Ground-state bootstrap of two coupled Kerr oscillators with three-photon driving

Bosonic modes a and b have, with no cut-off on the number of quanta,
  H = a†²a² − 3a†a − 0.25(a†³ + a³) + b†²b² − 3b†b − 0.25(b†³ + b³) − 0.25(a†b + b†a).
Bound its lowest eigenvalue E₀ on both sides.

Bounds, including derived ones, are rounded outwards (lower ones down, upper ones up). Widths, growth factors and percentages come from the printed numbers, and keep two significant digits.

H conserves a†a + b†b modulo 3. Means are taken in a ground state, averaged over all phase rotations that fix H, (a, b) → (b, a) and complex conjugation, so they are real. The equations of motion are
  [a, H] = 2a†a² − 0.75a†² − 3a − 0.25b
  [b, H] = 2b†b² − 0.75b†² − 0.25a − 3b
Stationarity, ⟨[O, H]⟩ = 0, gives
  O = a³: 6⟨a†a⁴⟩ − 2.25⟨a†²a²⟩ − 3⟨a³⟩ − 0.75⟨a²b⟩ − 4.5⟨a†a⟩ − 1.5 = 0
  O = b³: 6⟨b†b⁴⟩ − 2.25⟨b†²b²⟩ − 0.75⟨ab²⟩ − 3⟨b³⟩ − 4.5⟨b†b⟩ − 1.5 = 0
No operator lowers the ground energy, so ⟨O†[H, O]⟩ ≥ 0:
  O = a: −2⟨a†²a²⟩ + 0.75⟨a³⟩ + 3⟨a†a⟩ + 0.25⟨b†a⟩ ≥ 0
  O = a†: 2⟨a†²a²⟩ − 0.75⟨a³⟩ + ⟨a†a⟩ − 0.25⟨b†a⟩ − 3 ≥ 0
  O = a†a: 2.25⟨a³⟩ + 0.25⟨b†a⟩ ≥ 0
  O = a†b: 2⟨a†²b†a²b⟩ − 2⟨a†b†²ab²⟩ − 0.75⟨b†a³b⟩ + 0.75⟨a†ab³⟩ + 0.25⟨a†b†a²⟩ + 4⟨a†b†ab⟩ − 0.25⟨b†²ab⟩ − 2⟨b†²b²⟩ + 0.75⟨b³⟩ + 0.25⟨b†a⟩ ≥ 0

For a short certificate, H equals −12 + Σ v†Gv, where the positive pivots of G's Gaussian elimination show that it is a sum of squares:
  v = (b†b, b†a, a†b, a†a, 1), G = [0.79, −0.098, 0.098, −0.027, −2.0635; −0.098, 0.027, −0.023, 0.098, −0.01; 0.098, −0.023, 0.027, −0.098, −0.004; −0.027, 0.098, −0.098, 0.79, −2.0635; −2.0635, −0.01, −0.004, −2.0635, 11.38], pivots ≈ 0.79, 0.015, 0.0069, 0.092, 0.19
    v†Gv = 0.79a†²a² − 0.023(a†²b² + b†²a²) + 0.79b†²b² − 3.31a†a − 0.21(a†b + b†a) − 3.31b†b + 11.38
  v = (b², a², b†, a†), G = [0.21, 0.023, −0.25, 0; 0.023, 0.21, 0, −0.25; −0.25, 0, 0.31, −0.04; 0, −0.25, −0.04, 0.31], pivots ≈ 0.21, 0.21, 0.0088, 0.0032
    v†Gv = 0.21a†²a² + 0.023(a†²b² + b†²a²) + 0.21b†²b² − 0.25(a†³ + a³) − 0.25(b†³ + b³) + 0.31a†a − 0.04(a†b + b†a) + 0.31b†b + 0.62
So E₀ ≥ −12. With squares only, the optimum has ⟨(a†a + b†b − 5)(a†a + b†b − 6)⟩ = −0.20, which no whole number of quanta allows. Imposing the sign of such products, near the mean numbers that diagonalization gives for the Kerr modes and their total, closes 1.6% of its distance from the best upper bound found below.

By themselves, squares O†O with O above degree 2 add nothing, since their leading terms can't cancel. They count in the rows that impose both ⟨O†O⟩ ≥ 0 and ⟨O†[H, O]⟩ ≥ 0, which do not use the products. The table has the least and greatest ⟨H⟩ that the constraints allow, for all O up to a degree, from exactly checked semidefinite duals. The width between them is relative to 1.39, the best upper bound's gain over the best coherent state, whose energy is about −7.884.

constraints | free moments | lower | upper | width | seconds
squares only | 8 | −11.575 | none | — | 0.05
squares and such products | 8 | −11.539 | none | — | 0.1
both, degree 2 | 14 | −11.575 | −2.47 | 6.6 | 0.1
both, degree 3 | 32 | −9.56 | −4.43 | 3.7 | 0.2
both, degree 4 | 57 | −9.293 | −7.25 | 1.5 | 1
both, degree 5 | 85 | −9.272685 | −8.81 | 0.33 | 4
both, degree 6 | 130 | −9.27267062 | −9.27224 | 3.1×10⁻⁴ | 29

A trial state with 30 oscillator states a mode gives E₀ ≤ −9.27267061. With constraints left out at degree 5, each bound's distance from the opposite end of the best interval, [−9.27267062, −9.27267061], grows by the factor in brackets:

restriction | lower | upper
O above degree 2 only annihilates | −10.23 (×67000) | −2.62 (×14)
O above degree 2 has at most one creation operator | −9.41 (×9500) | −6.92 (×5.1)
no O above degree 2 mixes modes | −9.337 (×4500) | −7.52 (×3.8)
⟨O†[H, O]⟩ ≥ 0 only to degree 4, stationarity kept | −9.272739 (×4.8) | −7.85 (×3.1)
⟨O†O⟩ only to degree 4 | −9.27322 (×38) | −8.60 (×1.5)

With ⟨H⟩ at most the trial state's energy, the constraints bound other means, beside uncertified values.

mean of | certified at degree 5 | an optimum with squares only
a†a | [2.19055, 2.19073] | 2.68
a†²a² | [3.28047, 3.28098] | 4.67
a†b + b†a | [2.99655, 2.99701] | 2.93
a†b†ab | [4.70002, 4.70072] | 7.05

The best coherent state, rounded to a = 1.5 and b = 1.5, gives E₀ ≤ −7.875. On the Fock states |1, 3⟩, |2, 2⟩, |2, 5⟩, |3, 1⟩, |5, 2⟩,
  H = [−6, −0.25√6, 0, 0, 0; −0.25√6, −8, −0.5√15, −0.25√6, −0.5√15; 0, −0.5√15, 1, 0, 0; 0, −0.25√6, 0, −6, 0; 0, −0.5√15, 0, 0, 1],
and the vector (0.2, 1, 0.19, 0.2, 0.19) gives E₀ ≤ −8.99. The ratio ⟨a†²a²⟩/⟨a†a⟩² is in [0.6835, 0.6838], so the number distribution is narrower than Poisson's. The covariance of a†a and b†b is negative, in [−0.0993, −0.0977].